Closed-walk bounds for the Γ-matrix Kitaev model on a five-coordinated tetragonal net, K = (1, 3, 1)

Spins 3/2, each with five anticommuting Hermitian matrices Γ that square to 1, sit on an infinite five-coordinated tetragonal net. Its 3D cell has eight sites (A1 to A8), and A4(1,0,0) is A4 shifted by (1,0,0) cells. Each cell's 20 bonds form three symmetry classes:
class 1, K₁ = 1: A1–A2, A1–A4(1,0,0), A2–A3(−1,−1,−1), A3–A4(1,1,0), A5–A7, A5–A8(−1,0,0), A6–A7(0,0,−1), A6–A8 (making chains)
class 2, K₂ = 3: A1–A7, A1–A7(0,−1,0), A2–A6(0,−1,0), A2–A6(−1,−1,0), A3–A8, A3–A8(1,1,1), A4–A5, A4–A5(0,0,1) (making chains)
class 3, K₃ = 1: A1–A3, A2–A4, A5–A6, A7–A8(0,1,1) (making dimers)
A site uses a different Γ for each of its bonds in H = Σ K ΓᵢΓⱼ. Bound the ground-state energy per site, e, without assuming a flux sector.

Bounds are rounded outwards (lower ones down, upper ones up). Gaps come from the printed bounds.

Kitaev's mapping turns H into free Majorana fermions with conserved bond signs uᵢⱼ = −uⱼᵢ = ±1. For the best signs, e = −⟨|ε|⟩/2, averaged over the eigenvalues ε of Mᵢⱼ = iKuᵢⱼ. Row sums show |ε| ≤ 9. The moments μₙ = ⟨εⁿ⟩ count closed walks, and odd loops cancel against their reverses. Let w₁, w₂, w₃ be the mean product of iu around these loops, from −1 (π flux) to 1:
w₁: A1–A2–A4–A5(0,0,1)–A6(0,0,1)–A7, eight hexagons a cell
w₂: A1–A2–A3(−1,−1,−1)–A4(0,0,−1)–A5–A7, eight hexagons a cell
w₃: A1–A3–A8–A6–A5–A7, four hexagons a cell
With ΣK² = 21 at A1,
  μ₂ = 21
  μ₄ = 717
  μ₆ = 28437 + 108w₁ + 108w₂ + 54w₃
  μ₈ = 1219485 + 14976w₁ + 14976w₂ + 7488w₃ + 16488v
where −1 ≤ v ≤ 1 averages the 148 further loops a cell that 8 steps can trace.

Cauchy–Schwarz gives e ≥ −√μ₂/2 ≥ −2.2913. An even polynomial that touches t = |ε| from above at 3 and 6 uses more:
  32076 + 6075t² − 108t⁴ + t⁶ − 26244t = (t − 3)²(t − 6)²(99 + 18t + t²) ≥ 0.
Averaging gives 26244⟨|ε|⟩ ≤ 110652 + 108w₁ + 108w₂ + 54w₃, which is at most 110922, at w₁ = 1, w₂ = 1 and w₃ = 1. So e ≥ −18487/8748 > −2.1133.

For a trial sector, take u = 1 along each bond as listed, but −1 on A1–A2, A3–A8(1,1,1) and A4–A5(0,0,1), repeated in every cell. Then w₁ = 1, w₂ = 1 and w₃ = 1, and this sector has μ₄ = 717 and μ₆ = 28707. Hölder's inequality gives e ≤ −√(μ₂³/μ₄)/2 ≤ −1.7969, and polynomials under |ε| of degree 8 and 32 give −1.9531 and −2.0326. An uncertified band sum is −2.0409.

Any even polynomial above |ε| on [0, 9] bounds e from below once every loop is given its worst flux. A linear program picks one of each degree, and Sturm's theorem checks it. The last two columns describe the uncertified optimum, and like the gap they use the loop relations.
degree | loop types | e ≥ | with loop relations | relative gap to −2.0326 | touches at t | w₁, w₂, w₃
2 | 0 | −2.2913 | −2.2913 | 13% | 4.6 | –
4 | 0 | −2.2011 | −2.2011 | 8.3% | 4.0, 9.0 | –
6 | 3 | −2.1075 | −2.1075 | 3.7% | 2.8, 6.5 | 1, 1, 1
8 | 23 | −2.0966 | −2.0948 | 3.1% | 2.5, 6.2, 9.0 | 1, 1, 1
10 | 172 | −2.0786 | −2.0715 | 1.9% | 2.0, 5.3, 7.1 | 0.53, 0.47, 0.29
The 2054 loop relations at degree 10 are among the linear inequalities that follow when two loops' signs fix that of a third.

The best lower bound is the table's entry for degree 10 with loop relations, from a separate polynomial that isn't printed. So −2.0715 ≤ e ≤ −2.0326. The 0.0389 between the bounds is too wide for this energy argument to fix the sign of w₁, w₂ or w₃.